Combining N-representability conditions on a budget: 8 electrons in 6 orbitals of CoCH₃

CoCH₃. Bond lengths in Å: Co–C 1.93. We keep 8 electrons in 6 localized ROHF/def2-SVP orbitals of the triplet, and freeze the other 28. Filled in the mean field: 1 = d(Co), 2 = σ(Co–C), 3 = sd(Co). Half filled: 4 = d′(Co), 5 = d′′(Co). Empty: 6 = σ*(Co–C).

H = Σ h_pq E_pq + ½ Σ (pq|rs)(E_pq E_rs − δ_qr E_ps), where E_pq = a_p†a_q + b_p†b_q, and a and b annihilate up and down electrons. Our bounds are for this finite model, defined by these rounded integrals, with h_pq = h_qp, (pq|rs) = (qp|rs) = (rs|pq) and all others zero. Repulsion integrals under 3 were replaced by their mean field. All energies are in millihartree.
h11 = −5290, h22 = −3098, h33 = −4720, h44 = −5264, h55 = −5323, h66 = −2862, h12 = −4, h14 = −35, h23 = 518, h24 = −8, h26 = −244, h34 = 26, h36 = 949, h46 = −11
(11|11) = 923, (11|22) = 374, (11|33) = 751, (11|44) = 862, (11|55) = 886, (11|66) = 423, (22|22) = 501, (22|33) = 361, (22|44) = 377, (22|55) = 377, (22|66) = 352, (33|33) = 707, (33|44) = 762, (33|55) = 762, (33|66) = 401, (44|44) = 945, (44|55) = 863, (44|66) = 426, (55|55) = 945, (55|66) = 426, (66|66) = 335
(12|12) = 5, (13|13) = 29, (14|14) = 36, (15|15) = 24, (16|16) = 9, (23|23) = 21, (24|24) = 5, (25|25) = 5, (26|26) = 87, (34|34) = 27, (35|35) = 27, (36|36) = 68, (45|45) = 41, (46|46) = 9, (56|56) = 9
(11|12) = 3, (11|23) = −84, (11|24) = 4, (11|26) = 68, (11|34) = −10, (11|36) = −180, (11|46) = 5, (22|14) = 7, (22|23) = −41, (22|26) = −105, (22|36) = −37, (33|14) = 10, (33|23) = −79, (33|26) = 60, (33|36) = −164, (44|12) = −4, (44|13) = 12, (44|16) = −6, (44|23) = −87, (44|24) = −3, (44|26) = 68, (44|36) = −185, (55|12) = 4, (55|13) = −12, (55|14) = −6, (55|16) = 6, (55|23) = −87, (55|24) = 3, (55|26) = 68, (55|36) = −185, (66|14) = 4, (66|23) = −35, (66|26) = −22, (66|36) = −57
(12|13) = −3, (12|16) = 5, (13|14) = 6, (13|16) = −9, (13|34) = −8, (14|23) = −5, (14|34) = −6, (14|36) = −6, (14|46) = 3, (15|35) = 6, (15|56) = −3, (23|36) = 33, (24|34) = −4, (24|46) = 5, (25|35) = −4, (25|45) = 3, (25|56) = 5, (26|36) = −21, (34|46) = −9, (35|56) = −9

What is the best lower bound on the energy E of the lowest triplet that we can find, if the conditions that we add to P, Q and G may cost 1200 in all? The variational 2-RDM (two-electron reduced density matrix) lower bound, or bootstrap, is a semidefinite program. Its unknowns are the one- and two-body moments (expectation values), and it minimizes ⟨H⟩ under conditions that the true state meets. The moments that it finds, the minimizer, need not be those of any state. They can be taken real, and averaged over spin rotations and the changes of orbitals' signs that leave H unchanged. For an open shell, averaging over rotations makes the program smaller but the bound weaker. We start with the sum rules ⟨N⟩ = 8, ⟨E_pq N⟩ = 8⟨E_pq⟩ and ⟨S²⟩ = 2, and with ⟨O†O⟩ ≥ 0 for every O that removes two electrons (the P condition), adds two (Q) or moves one (G).

For orbital 1, say, α1 = a1†a1, β1 = b1†b1, α1′ = 1 − α1, n1 = E11, m1 = 2 − n1, q1 = n1 − 1, S1 is its spin, and z1, s1 and d1 project on zero, single and double occupation. A configuration lists the number of electrons in each orbital. The upper bound comes from a trial state, here the lowest triplet eigenvector, at −20111.199. Its main configurations, with their weights rounded down, are 222110 93.1%, 221111 3.2%, 220112 1.4%, 202112 1.1%, 211112 0.24%, 212111 0.24%. Numbers are computed in floating point unless they are called proved. Proved bounds are rounded outwards. Unproved energies and gains can be off by 1 in their last digit, as we round them so that they add up. Working uses the printed numbers, an expectation value given without working uses the unrounded moments, and a 0 may be a small number rounded.

P, Q and G give −20119.385, which leaves a gap of 8.186. We show a few of the moments, rounded, in units of 10⁻⁴. We mostly pick ones that differ a lot from the trial state's, or that a test below depends on.
moment | meaning | trial state | minimizer
q5 | excess electrons in d′′(Co) | 0 | 1103
s5 | d′′(Co) singly occupied | 10000 | 8892
m1q5 | holes in d(Co) times excess electrons in d′′(Co) | 0 | 761
m2m3 | holes in σ(Co–C) times holes in sd(Co) | 27 | 688
m3n6 | holes in sd(Co) times electrons in σ*(Co–C) | 1007 | 2197
E63 | an electron from sd(Co) to σ*(Co–C) | 1455 | 1694
E63² | a pair from sd(Co) to σ*(Co–C) | −2367 | −3412
Against the trial state, the minimizer changes the terms of H that move no electrons by +20.47. Among the others, it saves most on moving an electron from sd(Co) to σ*(Co–C) (−9.59), then a pair from sd(Co) to σ*(Co–C) (−7.11), then an electron from σ(Co–C) to σ*(Co–C) (−4.33).

Erdahl's T1 condition is ⟨O†O + OO†⟩ ≥ 0 for any sum O of products of three annihilators. The three-body terms cancel. T2 is like T1, but for products of a creator followed by two annihilators. The negative eigenvalues of the whole T1 matrix, over spin orbitals, add up to −1259 in those units, with most weight on products of the orbitals 236 (22%), 346 (19%), 266 (18%) and 136 (16%). Those of T2 add up to −7161, led by 3†26 (10%), 6†36 (9%), 6†46 (6%) and 6†26 (4%).

To find the numbered tests, we scan thousands of simple inequalities at the minimizer, and pick a few that it breaks, favouring short ones with a large estimated gain.

(1) This tests the amplitude for moving a pair from sd(Co) to σ*(Co–C) with the T2 operators u = b3†a2a6, v = b6†a2a3 and w = b5†a2a5, writing (u,v) for ⟨u†v + vu†⟩.
(u,u) = ⟨α2β3′α6 + α2′β3α6′⟩ = ⟨½ m2 − ¼ m2m3 − ¼ m2n6 + ¼ m3n6 + ⅓ S2·S3 + ⅓ S2·S6 + ⅓ S3·S6⟩ = ½(596) − ¼(688) − ¼(1137) + ¼(2197) + ⅓(0) + ⅓(−18) + ⅓(−256) ≈ 300
(v,v) = ⟨α2α3β6′ + α2′α3′β6⟩ = ⟨1 − ½ m2 − ½ m3 − ½ n6 + ¼ m2m3 + ¼ m2n6 + ¼ m3n6 + ⅓ S2·S3 + ⅓ S2·S6 + ⅓ S3·S6⟩ = 10000 − ½(596) − ½(1677) − ½(1455) + ¼(688) + ¼(1137) + ¼(2197) + ⅓(0) + ⅓(−18) + ⅓(−256) ≈ 9050
(w,w) = ⟨α2α5β5′ + α2′α5′β5⟩ = ⟨½ s5 + ⅔ S2·S5⟩ = ½(8892) + ⅔(−52) ≈ 4411
(u,v) = ⟨−a6†b6†b3a3⟩ = ⟨−½ E63²⟩ = −½(−3412) = 1706
(u,w) = ⟨−a6†b5†b3a5⟩ = ⟨−⅙ E63 − ⅙ E63q5 − ⅓ E53E65⟩ = −⅙(1694) − ⅙(215) − ⅓(523) = −492.5
(v,w) = ⟨−a5†b6†b5a3⟩ = ⟨−⅙ E63 − ⅙ E63q5 − ⅓ E53E65⟩ = −⅙(1694) − ⅙(215) − ⅓(523) = −492.5
For O = 11u − 2v + w, (O,O) = 121(300) + 4(9050) + 4411 − 44(1706) + 22(−492.5) − 4(−492.5) = −7018, which is impossible. The trial state gives 8021. Mixing in 7018/15039 ≈ 47% of the trial state would repair it, so alone it can close at most that much of the gap.

(2) X = q4 + q5 − m1, the electrons in d(Co), d′(Co) and d′′(Co) less 4, takes integer values, so X² ≥ X.
⟨X⟩ = ⟨q4 + q5 − m1⟩ = 517 + 1103 − 802 = 818
⟨X²⟩ = ⟨2 + m1 + 2 z1 − s4 − s5 − 2 m1q4 − 2 m1q5 + 2 q4q5⟩ = 20000 + 802 + 2(16) − 9475 − 8892 − 2(525) − 2(761) + 2(351) = 597
⟨½X(X − 1)⟩ = ½(597) − ½(818) = −110.5, which is impossible. The trial state gives 4.3.

(3) This tests the amplitude for moving an electron from d(Co) to d′(Co) with the T2 operators u = a1†a3a6, v = a4†a3a6 and w = b4†b3a6.
(u,u) = ⟨α1′α3α6 + α1α3′α6′⟩ = ⟨½ m3 − ¼ m1m3 + ¼ m1n6 − ¼ m3n6 − ⅓ S1·S3 − ⅓ S1·S6 + ⅓ S3·S6⟩ = 103
(v,v) = ⟨α3α4′α6 + α3′α4α6′⟩ = ⟨¼ m3 + ¼ n6 + ¼ m3q4 − ¼ m3n6 − ¼ q4n6 − ⅓ S3·S4 + ⅓ S3·S6 − ⅓ S4·S6⟩ = 122
(w,w) = ⟨β3β4′α6 + β3′β4α6′⟩ = ⟨¼ m3 + ¼ n6 + ¼ m3q4 − ¼ m3n6 − ¼ q4n6 − ⅓ S3·S4 − ⅓ S3·S6 + ⅓ S4·S6⟩ = 209
(u,v) = ⟨a4†a1α3′ − a4†a1α6⟩ = ⟨⅙ E41m3 − ⅙ E41n6 + ⅙ E43E31 + ⅙ E61E46⟩ = 113
(u,w) = ⟨a3†b4†b3a1⟩ = ⟨−⅙ E41m3 + ⅓ E43E31⟩ = 118
(v,w) = ⟨a3†b4†b3a4⟩ = ⟨−⅔ S3·S4⟩ = −162
For O = u − v − w, (O,O) = 103 + 122 + 209 − 2(113) − 2(118) + 2(−162) = −352, which is impossible. The trial state gives 217. So alone it can close at most 352/569 ≈ 62% of the gap.

(4) An odd number of electrons in σ(Co–C), sd(Co) and σ*(Co–C) leaves a net spin. With Y = m2 + m3 − n6 − 1 and T = S2 + S3 + S6, Y + 2Tz is odd, so its square is at least 1, and averaging over rotations gives 3Y² + 4T² ≥ 3.
⟨Y²⟩ = ⟨1 − m2 − m3 + 3 n6 + 2 z2 + 2 z3 + 2 d6 + 2 m2m3 − 2 m2n6 − 2 m3n6⟩ = 10000 − 596 − 1677 + 3(1455) + 2(161) + 2(404) + 2(515) + 2(688) − 2(1137) − 2(2197) = 8960
⟨T²⟩ = ⟨¾ s2 + ¾ s3 + ¾ s6 + 2 S2·S3 + 2 S2·S6 + 2 S3·S6⟩ = ¾(273) + ¾(869) + ¾(425) + 2(0) + 2(−18) + 2(−256) ≈ 627
⟨3Y² + 4T² − 3⟩ = 3(8960) + 4(627) − 30000 = −612, which is impossible. The trial state gives 1692.

T2′ extends T2 by letting each of its two squares add its own single annihilators, on any of the same orbitals, to O. Braces limit O to some orbitals. Three sets in braces give the orbitals for each of O's three factors. Doublet or quartet limits O to that spin. We can ask that a few orbitals have a positive reduced density matrix, with only the electron numbers and spins that the other orbitals can complete. Its higher moments are new unknowns, shared with any other condition on those orbitals.
A condition's cost is its number of Lagrange multipliers: one for an equation or inequality, and r(r + 1)/2 for each spin block with r rows, which makes 2034 for P, Q and G. Its least eigenvalue is that of its matrix at the current minimizer, in the moments' units, with a row for each distinct product of operators. Its gain is the rise in the bound when we add it and solve again. A density matrix has a row for each allowed state. Higher moments are chosen to make the least eigenvalue as large as possible, even where kept conditions share them.
These are the candidates, each tried on its own. Some come from the tests. The others are of types drawn at random, with any orbitals picked from many choices for a large estimated gain, at this minimizer or at the one with another candidate added.
condition | cost | least eigenvalue | gain
(a) (1) alone | 1 | – | 0.193
(b) (3) alone | 1 | – | 0.195
(c) T2′ on {2,3} | 81 | −62 | 0.101
(d) quartet T1 | 210 | −28 | 0.039
(e) T1 on {1,2,3,6} | 220 | −173 | 4.568
(f) quartet T2 on {2,4,5,6}†{3,5,6}{4,5,6} | 300 | −59 | 0.112
(g) T2′ on {2,6}†{2,3,6}{2,3,6} | 321 | −168 | 3.052
(h) density matrix of {1,3,4,6} | 426 | −14 | 2.078

Do the gains add? We try some pairs.
conditions | cost | sum of their gains | gain together
(a) and (b) | 2 | 0.388 | 0.302
(a) and (e) | 221 | 4.761 | 4.568
(a) and (g) | 322 | 3.245 | 3.052
(a) and (h) | 427 | 2.271 | 2.088
(b) and (c) | 82 | 0.296 | 0.282
(b) and (g) | 322 | 3.247 | 3.052
(b) and (h) | 427 | 2.273 | 2.078
(c) and (d) | 291 | 0.140 | 0.177
(d) and (f) | 510 | 0.151 | 0.112
(e) and (f) | 520 | 4.680 | 4.659
(e) and (g) | 541 | 7.620 | 4.657
(f) and (h) | 726 | 2.190 | 2.078
Of these pairs, (e) and (g) overlap most, by 2.963. (c) and (d) help each other most, by 0.037.

These are all the combinations that fit the budget and leave no room for another candidate.
conditions | cost | sum of their gains | gain together
(a), (b), (c), (d), (e), (f) and (g) | 1134 | 8.260 | 4.747
(a), (b), (c), (d), (e) and (h) | 939 | 7.174 | 5.899
(a), (b), (c), (d), (f) and (h) | 1019 | 2.718 | 2.304
(a), (b), (c), (d), (g) and (h) | 1040 | 5.658 | 4.302
(a), (b), (c), (e), (f) and (h) | 1029 | 7.247 | 5.899
(a), (b), (c), (e), (g) and (h) | 1050 | 10.187 | 5.939
(a), (b), (c), (f), (g) and (h) | 1130 | 5.731 | 4.302
(a), (b), (d), (e), (f) and (h) | 1158 | 7.185 | 5.899
(a), (b), (d), (e), (g) and (h) | 1179 | 10.125 | 5.939
We keep (a), (b), (c), (e), (g) and (h). Adding up the separate gains would have made the same choice.

The gap is now 2.247. What is still wrong with the minimizer?
moment | meaning | trial state | minimizer
q5 | excess electrons in d′′(Co) | 0 | 194
s5 | d′′(Co) singly occupied | 10000 | 9795
S3·S5 | spin correlation of sd(Co) and d′′(Co) | 79 | 137
E63 | an electron from sd(Co) to σ*(Co–C) | 1455 | 1605
E65² | a pair from d′′(Co) to σ*(Co–C) | 0 | −200
Against the trial state, the minimizer changes the terms of H that move no electrons by +5.95. Among the others, it saves most on moving an electron from sd(Co) to σ*(Co–C) (−2.46), then an electron from σ(Co–C) to σ*(Co–C) (−2.01), then a pair from sd(Co) to σ*(Co–C) (−0.88).

The negative eigenvalues of T1 add up to −443, led by 356 (25%), 256 (18%), 266 (15%) and 366 (11%). Those of T2 add up to −3598, led by 6†56 (8%), 3†26 (5%), 1†26 (5%) and 2†34 (3%).

(5) The spin of d′′(Co) can couple to sd(Co) only while that holds one electron, and S3·S5 is −¾ in a singlet and ¼ in a triplet. So S3·S5 ≤ ¼ s3.
⟨¼ s3 − S3·S5⟩ = ¼(501) − 137 = −11.75, which is impossible. The trial state gives 14.9.

(6) An orbital that is empty or doubly occupied acts as a spin ½ (Anderson's pseudospin), which adding a pair flips. W = ¼[(n5 − 1)(n6 − 1) − (E56² + E65²)] is a product of the pseudospins of d′′(Co) and σ*(Co–C). It is ¼ or −¾ if neither is singly occupied, and otherwise 0. So W ≤ ¼(1 − s5).
⟨¼(1 − s5) − W⟩ = ⟨¼ + ¼ q5 − ¼ s5 − ¼ q5n6 + ½ E65²⟩ = 2500 + ¼(194) − ¼(9795) − ¼(144) + ½(−200) ≈ −36, which is impossible. The trial state gives 0.

Leaving out each addition in turn would lose 0.000, 0.000, 0.000, 1.637, 0.040 and 1.276. So T2′ on {2,3}, for one, could now be dropped. For comparison, P, Q and G would leave 3.049 with all of T1 at a cost of 2695, or 0.781 with all of T2′ at a cost of 30201.

For the member of the multiplet with Sz = S, which S₊ annihilates, instead of the average over rotations, P, Q and G alone would cost 5772 and leave an energy gap of 2.193.

For the conditions that we kept, the Lagrange multipliers write H as a constant plus terms with nonnegative expectation values (a sum-of-squares certificate, too long to print). Rounding them and the trial state, checking in exact arithmetic and rounding the result outwards proves −20113.446 ≤ E ≤ −20111.198.
Evaluating the certificate in the trial state shows where the remaining gap is, rounded so as to add up: 0.013 in P, 0.712 in Q, 0.983 in G, 0.165 in T1 on {1,2,3,6}, 0.104 in T2′ on {2,6}†{2,3,6}{2,3,6} and 0.270 in the density matrix of {1,3,4,6}. The other conditions have under 0.001 each.